Building a superpotential for a spiked oscillator, one function at a time

In the continuum in three dimensions, H = −∇² + V(r) (ħ = 1, mass ½), with V(r) = r² + 100/r³. Bound the lowest level E with ℓ = 0 and with ℓ = 1 by factorizing H. Errors are relative to the kinetic energy.

Bounds are rounded outwards (lower ones down, upper ones up). Errors come from the printed numbers, unless stated otherwise; those marked "under" are worst cases, rounded up.

For ℓ = 0 and any φ(r), let A = d/dr − 1/r + φ. On reduced radial functions H = A†A + L, where L = V + φ′ + 2φ/r − φ², so E ≥ inf L (Barta), as A†A ≥ 0. If the solution of Au = 0 has a finite norm and energy, it gives the upper bound ⟨L⟩. Maximizing inf L is a convex problem. Of 34 candidate terms, each step adds the one that does best and can be rounded and proved in interval arithmetic, with near ties going to the shorter formula. A few of the others, picked by rank, are compared with it, using unrounded and uncertified optima. The tables give each step's bounds, L at a few radii, and the time to round and prove the lower bound. Errors are measured from the middle of the node count's interval.

1. Alone, r leaves an error of 172%. Using r/√(100 + r²) instead would make it about the same, and using r/(100 + r²) instead would make it about the same. With φ = 0.2r, L = 100/r³ + 0.6 + 0.96r² ≥ 12.66, tightest at r ≈ 2.8.
2. Adding r e^(−r) removes 93% of the error. That gain would be about as large with 1/r^(3/2), 81% with 1/(1 + r) and 23% with √r. With φ = 0.8r − 11.2r e^(−r), L = 100/r³ + 2.4 + 0.36r² − 33.6e^(−r) + 11.2r e^(−r) + 17.92r²e^(−r) − 125.44r²e^(−2r) ≥ 14.5, tightest at r ≈ 2.5 and 3.9.
3. Adding 1/r^(3/2) removes 90% of the error. That gain would be 79% as large with r e^(−r²), 33% with √r and 13% with 1/√r. With φ = 0.89r − 2.2r e^(−r) − 8.608/r^(3/2), L = 25.902336/r³ − 4.304/r^(5/2) + 15.32224/√r + 2.67 + 0.2079r² − 37.8752e^(−r)/√r − 6.6e^(−r) + 2.2r e^(−r) + 3.916r²e^(−r) − 4.84r²e^(−2r) ≥ 14.626, tightest at r ≈ 2.3 and 3.2.
4. Adding e^(−0.2r) removes 99% of the error. That gain would be 99% as large with 1/(5 + r). With φ = 0.9764r + 0.334r e^(−r) − 9.5006/r^(3/2) − 0.84467e^(−0.2r), φ′ = 0.9764 + 0.334(1 − r)e^(−r) + 14.2509/r^(5/2) + 0.168934e^(−0.2r) and L ≥ 14.63969, tightest at r ≈ 2.1, 3.0 and 4.0.
5. Adding r/(4 + r²) removes 69% of the error. That gain would be 90% as large with 1/(1 + r). With φ = 0.9787r + 0.382r e^(−r) − 9.69/r^(3/2) − 0.51936e^(−0.2r) − 0.676897r/(4 + r²), φ′ = 0.9787 + 0.382(1 − r)e^(−r) + 14.535/r^(5/2) + 0.103872e^(−0.2r) + 0.676897(2 + r)(r − 2)/(4 + r²)² and L ≥ 14.639774, tightest at r ≈ 1.9, 2.7 and 3.6.

A validated node count gives 14.63981226 < E < 14.63981228, with a kinetic energy near 1.15.
step | lower | error | upper | error | L(2) | L(2.4) | L(2.9) | L(3.4) | L(4) | time
1 | 12.66 | 172% | ∞ | – | 16.94 | 13.36 | 12.77 | 14.24 | 17.52 | 3 ms
2 | 14.5 | 12% | ∞ | – | 15.34 | 14.52 | 14.56 | 14.55 | 14.51 | 20 ms
3 | 14.626 | 1.2% | 14.64001 | 0.017% | 14.656 | 14.629 | 14.630 | 14.632 | 14.743 | 50 ms
4 | 14.63969 | 0.011% | 14.63981239 | 0.000010% | 14.63991 | 14.63977 | 14.63970 | 14.63973 | 14.63970 | 0.1 s
5 | 14.639774 | 0.0033% | 14.639812277 | under 2×10⁻⁶% | 14.639783 | 14.639795 | 14.639788 | 14.639790 | 14.640013 | 0.2 s

Refitting without one term multiplies the final unrounded error by 3700 (r), 26 (r e^(−r)), 260 (1/r^(3/2)), 24 (e^(−0.2r)) and 3.2 (r/(4 + r²)). At step 5 the dual optimum (uncertified), the lowest-energy distribution that these terms can't rule out, puts probabilities 0.074, 0.624 and 0.302 at r ≈ 1.94, 2.68 and 3.54. Its ⟨r⟩ ≈ 2.88 and ⟨V⟩ ≈ 13.5 compare with the true 2.89 and 13.5.

For ℓ = 1, L = V + φ′ + 4φ/r − φ².

1. Alone, r leaves an error of 122%. Using r/√(100 + r²) instead would make it about the same, and using r/(100 + r²) instead would make it about the same. With φ = 0.3r, L = 100/r³ + 1.5 + 0.91r² ≥ 13.18, tightest at r ≈ 2.8. Here u = r² exp(−0.15r²).
2. Adding 1/r^(3/2) removes 97% of the error. That gain would be 96% as large with r e^(−r). With φ = 0.91r − 9.14/r^(3/2), L = 16.4604/r³ − 22.85/r^(5/2) + 16.6348/√r + 4.55 + 0.1719r² ≥ 14.843, tightest at r ≈ 2.9. Here u = r² exp(−18.28/√r − 0.455r²).
3. Adding r e^(−0.5r) removes 97% of the error. That gain would be 99.7% as large with e^(−0.1r). With φ = 0.961r − 8.9/r^(3/2) − 0.2821r e^(−0.5r), L = 20.79/r³ − 22.25/r^(5/2) + 17.1058/√r + 4.805 + 0.076479r² − 5.02138e^(−0.5r)/√r − 1.4105e^(−0.5r) + 0.14105r e^(−0.5r) + 0.5421962r²e^(−0.5r) − 0.07958041r²e^(−r) ≥ 14.8976, tightest at r ≈ 2.4 and 3.3.

A validated node count gives 14.89920092 < E < 14.89920094, with a kinetic energy near 1.41.
step | lower | error | upper | error | L(2) | L(2.4) | L(2.9) | L(3.4) | L(4) | time
1 | 13.18 | 122% | 21.45 | 465% | 17.64 | 13.98 | 13.25 | 14.56 | 17.62 | 5 ms
2 | 14.843 | 4.0% | 14.90005 | 0.060% | 15.018 | 14.908 | 14.843 | 14.905 | 15.161 | 20 ms
3 | 14.8976 | 0.11% | 14.8992046 | 0.00026% | 14.9055 | 14.8976 | 14.8981 | 14.8979 | 14.9075 | 40 ms

At step 3 the dual optimum (uncertified), the lowest-energy distribution that these terms can't rule out, puts probabilities 0.40 and 0.60 at r ≈ 2.33 and 3.29. Its ⟨r⟩ ≈ 2.91 and ⟨V⟩ ≈ 13.5 compare with the true 2.90 and 13.5.

These factorizations alone put the excitation energy between 0.2577 and 0.2595.